Temple's bound by hand for the lowest Pᵉ level of charges −1, −1, +2 with masses 8, 1, 72

Particles 1, 2 and 3 have charges −1, −1, +2 and masses 8, 1, 72, and move in continuous space. With ħ = 1,
H = p₁²/16 + p₂²/2 + p₃²/144 − 2/r₁ − 2/r₂ + 1/r₁₂,
where r₁ and r₂ are measured from particle 3 and p₃ = −p₁ − p₂.
The Pᵉ sector has L = 1 and even parity. It has no s orbitals, so its continuum starts at E∞ = −3.6, the 2p energy of the pair (1, 3), whose reduced mass is 7.2. Enclose its lowest level E₁ with a single exponential, relative to the binding energy B = E∞ − E₁.

Bounds are rounded outwards (lower ones down, upper ones up). Gaps and the final percentages come from the printed numbers.

Removing the recoil. Particle 3's kinetic energy and a share of particle 1's attraction form a hydrogenic problem, with no s wave in this sector, so p₃²/144 − 0.2/r₁ ≥ −72 × 0.2²/8. That leaves an atom with a fixed centre:
H ≥ H′ = p₁²/16 + p₂²/2 − 1.8/r₁ − 2/r₂ + 1/r₁₂ − 0.36

The next level. Removing the positive term 1/r₁₂ lowers the first levels to −4.1 (2p2p), −3.822222… (2p3p), −3.725 (2p4p) and −3.68 (2p5p). On 2p2p, 2p3p and 2p4p, r₁₂ has the matrix D ≈ [2.5286, −0.87780, −0.36626; −0.87780, 6.2628, −1.8768; −0.36626, −1.8768, 11.507], and by Cauchy–Schwarz 1/r₁₂ is at least the operator that is D⁻¹ on them and 0 elsewhere (Bazley's projection). Adding D⁻¹ to their energies gives [−3.677949, 0.066428, 0.024268; 0.066428, −3.643888, 0.031201; 0.024268, 0.031201, −3.632235], with eigenvalues −3.72949, −3.65656 and −3.56801. 2p5p and the higher states stay put, so, rounding down, E₂ ≥ −3.68. With no level in between, (H − E₁)(H + 3.68) ≥ 0, which is Temple's E₁ ≥ ⟨H⟩ − σ²/(−3.68 − ⟨H⟩) for a state with ⟨H⟩ < −3.68 and variance σ².

An uncorrelated function. Take φ = A exp(−7.2r₁ − 0.45r₂), with wⱼ = xⱼ + iyⱼ, A = w₁z₂ − z₁w₂ and θᵢ the angle at particle i:
Hφ/φ ≈ −3.70266 − 1.0875/r₂ + 1/r₁₂ − 0.045 cos θ₃.
Here ⟨1/r₂⟩ = 0.225, ⟨1/r₁₂⟩ ≈ 0.22414 and ⟨cos θ₃⟩ = 0, so ⟨H⟩ ≈ −3.70266 − 0.24469 + 0.22414 = −3.72321, which rounds up to −3.7232. Also ⟨1/r₁₂²⟩ ≈ 0.066753, ⟨1/r₂²⟩ = 0.0675, ⟨1/(r₂r₁₂)⟩ ≈ 0.066836, ⟨cos² θ₃⟩ = 0.2 and ⟨cos θ₃/r₁₂⟩ ≈ 0.0045571. The covariances of 1/r₂, 1/r₁₂ and cos θ₃ are
[0.016875, 0.016405, 0; 0.016405, 0.016514, 0.0045571; 0, 0.0045571, 0.20000].
Weighted by the coefficients in Hφ/φ, the diagonal gives 0.019957 + 0.016514 + 0.000405 and the cross terms −0.036091, so σ² ≈ 7.85e-4. Subtracting 7.85e-4/0.0432 gives −3.7414 ≤ E₁ ≤ −3.7232.

For scale, a separate calculation with 111 Hylleraas terms gives −3.72459379 ≤ E₁ ≤ −3.72459344, whose upper end gives B ≈ 0.125. These are several choices of exp(−αr₁ − βr₂ + γr₁₂), some tuned on a coarse grid:
choice | α, β, γ | E₁ ≤ | σ² | E₁ ≥ | gap/B
hydrogenic | 7.2, 0.9863…, 0 | −3.6085 | 0.0721 | none, as ⟨H⟩ > −3.68 | –
tuned for ⟨H⟩ at γ = 0 | 7.2, 0.5, 0 | −3.72444 | 7.81e-4 | −3.7421 | 0.14
tuned for Temple at γ = 0 | 7.2, 0.45, 0 | −3.7232 | 7.85e-4 | −3.7414 | 0.15
tuned for ⟨H⟩ | 7.2, 0.5, 0 | −3.72444 | 7.81e-4 | −3.7421 | 0.14
tuned for Temple | 7.2, 0.45, 0 | −3.7232 | 7.85e-4 | −3.7414 | 0.15
exact cusps | 7.2, 0.9863…, 4/9 | −3.70779 | 0.0486 | −5.46 | 14

One more term, ψ = (1 + t f) A exp(−7.2r₁ − 0.45r₂), with t chosen for the lower bound:
f | t | E₁ ≤ | σ² | E₁ ≥ | gap/B
r₁₂ | −0.016 | −3.7239 | 6.91e-4 | −3.7397 | 0.13
r₁₂² | −0.0018 | −3.7239 | 6.41e-4 | −3.7386 | 0.12
r₁r₂ cos θ₃ | 0.0045 | −3.7232 | 6.27e-4 | −3.7378 | 0.12
(r₁₂ − r₂) | −0.016 | −3.7232 | 7.26e-4 | −3.7401 | 0.14
The table leaves out f = (r₁ − r₂)², r₁r₂, r₁, r₂ and r₂², each of which removes under 3% of the lower bound's error. For f = r₁r₂ cos θ₃, in Lehmann's form, E₁ ≥ −3.68 + ‖(H + 3.68)ψ‖²/⟨ψ|H + 3.68|ψ⟩ ≈ −3.68 − (0.002652 − 0.06849t + 7.579t²)/(0.04321 + 0.02190t − 2.607t²), which at t = 0.0045 is at least −3.7378.

Measured from −3.72459344, that function's upper bound is 1.1% of B higher and its lower bound 11% lower, against 300% without repulsion. Bazley's small matrix itself gives E₁ ≥ −3.7295, which is 3.9% lower, and so beats every Temple bound from these one- and two-term functions.